A donor in an oblate valley and a magnetic field

The masses along x, y and z are 1, 1 and 0.5. In effective atomic units H = ½(p_x + A_x)² + ½(p_y + A_y)² + p_z² − 1/r, with A = 0.1(−y, x, 0) for a field B = 0.2. Enclose E, the lowest level with L_z = m = −2 and even parity under z → −z, in the 3D continuum.

Bounds are rounded outwards (lower ones down, upper ones up). Gaps and percentages come from the printed numbers.

Without the attraction the spectrum starts at E₀ = 0.1, the lowest Landau level.

Lowering every inverse mass to 1 and dropping the harmonic term leaves a Coulomb level with n = 3, so E ≥ −1/(2·1·3²) − 0.2 ≥ −0.2556. From above, the trial function r² e^(−λr) with nℓ = 3d has ⟨H⟩ = (4/7)λ² − (1/3)λ − 0.2 + 0.06/λ², and λ = 0.66 gives E ≤ −0.0333.

To prove E ≥ ε, show that H − ε has no negative eigenvalue. For a share t of the kinetic energy, write H − ε = [t(p² + λ²)/2 − 1/r] + W. The bracket is diagonal in the Sturmians, which are Coulomb functions with the common exponent λ and ⟨1/r⟩ = 1. Its entries are tλn − 1, with n = radial nodes + ℓ + 1, so only the first few are negative. W is a sum of squares ‖Xψ‖². Projecting each Xψ on a few Sturmians can only lower it, and leaves a finite matrix (Bazley–Fox).

Take t = 1, λ = 0.16 and ε = −0.2129, so that W = 0.005(x² + y²) + 0.5p_z² + 0.0001. Drop the last term, which is positive. Let c₁ to c₈ be ψ's coefficients on (nℓ) = 3d, 4d, 5d, 5g, 6d, 6g, 7d, 7g. The bracket is nonnegative on all others, and on these it gives
  −0.52c₁² − 0.36c₂² − 0.2c₃² − 0.2c₄² − 0.04c₅² − 0.04c₆² + 0.12c₇² + 0.12c₈².
Projected on n ≤ 5, the term in x² + y² adds
  43.95(c₁ − (√6/2)c₂ + (√21/7)c₃ − (5√7/42)c₄ − (√14/28)c₅ + (√70/84)c₆)²
  + 65.92(c₂ − (3√14/7)c₃ + (5√42/189)c₄ + (3√21/14)c₅ − 0.3524c₆ − (√21/21)c₇ + 0.1271c₈)²
  + 38.09(c₃ − (31√6/52)c₅ + (3√6/13)c₇)²
  + 44.08(c₄ − (7√10/26)c₆ + (2√55/65)c₈)²
  + 8.874(c₅ − (2/3)c₇)²
  + 28.40(c₆ − (√22/11)c₈)².
The term in p_z² adds
  0.03333(c₁ + (2√6/15)c₂ − (√21/21)c₃ − (4√7/7)c₄ − (√14/35)c₅ − (2√70/35)c₆)²
  + 0.03200(c₂ − (√21/14)c₅ − (√105/7)c₆)².
The sum has the diagonal 43.5, 132, 226, 50.3, 154, 69.0, 19.4, 8.64. Eliminating c₈ down to c₁ gives the pivots 8.64, 19.0, 4.43, 16.2, 5.41, 9.18, 5.58, 1.17. With no negative pivots, E ≥ −0.2129.

Now every square is projected on n ≤ N + 1 and ℓ ≤ max ℓ + 1. The upper bound is Rayleigh–Ritz's on n ≤ N, with its own λ, and both are checked in interval arithmetic.
N | max ℓ | functions | λ | t | lower | upper | gap/binding | seconds, given λ
3 | 2 | 1 | 0.85 | 0.27 | −0.083 | −0.033 | 0.30 | 0.05
4 | 3 | 2 | 0.9 | 0.25 | −0.077 | −0.043 | 0.20 | 0.06
5 | 4 | 4 | 0.8 | 0.27 | −0.0685 | −0.0612 | 0.044 | 0.06
7 | 6 | 9 | 0.8 | 0.26 | −0.06673 | −0.06548 | 0.0075 | 0.06
9 | 8 | 16 | 0.8 | 0.26 | −0.066448 | −0.06620 | 0.0015 | 0.06
12 | 11 | 30 | 1 | 0.2 | −0.0663943 | −0.066355 | 2.4e-4 | 0.06
16 | 15 | 56 | 1 | 0.2 | −0.06638582 | −0.0663838 | 1.2e-5 | 0.07
22 | 19 | 108 | 1.2 | 0.16 | −0.06638544 | −0.06638533 | 6.6e-7 | 0.1
The binding energy obeys 0.16638533 ≤ E₀ − E ≤ 0.16638544, and relative gaps use its lower end. The earlier lower bounds fall short of the best upper one by 114% (heaviest mass) and 88% (the worked projection).

At N = 16 and ε = −0.06638582, W = 0.4|p_x − ip_y − 0.1i(x − iy)|² + 0.001(x² + y²) + 0.9p_z² + 0.00638582. Without the term in |p_x − ip_y − 0.1i(x − iy)|², the bound is −0.125; without x² + y², the bound is −0.091; without p_z², the bound is −0.107.

Keeping only the lowest angular momenta, at N = 16 and the same λ, with t searched afresh:
max ℓ | its weight in ψ at N = 22 (uncertified) | lower | upper
2 | 0.8976 | −0.0761 | −0.046
4 | 0.0886 | −0.0679 | −0.0629
6 | 0.0117 | −0.06665 | −0.06571
8 | 0.0017 | −0.066432 | −0.06624
10 | 2.9e-4 | −0.0663943 | −0.066355

The best Ritz function's moments (uncertified), with the first trial's in brackets, are ⟨1/r⟩ ≈ 0.201 (0.220), ⟨x² + y²⟩ ≈ 23.4 (27.5), ⟨z²⟩ ≈ 11.6 (4.59), ⟨p_x² + p_y²⟩ ≈ 0.389 (0.373) and ⟨p_z²⟩ ≈ 0.0232 (0.0622).

Varying B:
B | E₀ | binding at least | at most
0.06 | 0.03 | 0.10526 | 0.10527
0.14 | 0.07 | 0.14464 | 0.14466
0.2 | 0.1 | 0.16638 | 0.16639
0.28 | 0.14 | 0.19022 | 0.19023

The sector's lowest level of H + gp_z² is concave in g, and its slope is the mean ⟨p_z²⟩. So the chords between lower bounds at ±g and E ≤ −0.06638533 enclose that mean.
g | lower at g | lower at −g | mean ≥ | ≤
0.3 | −0.06014075 | −0.07436239 | 0.0208 | 0.0266
0.03 | −0.06569746 | −0.06709015 | 0.02292 | 0.02350
0.003 | −0.06631591 | −0.06645515 | 0.02314 | 0.02328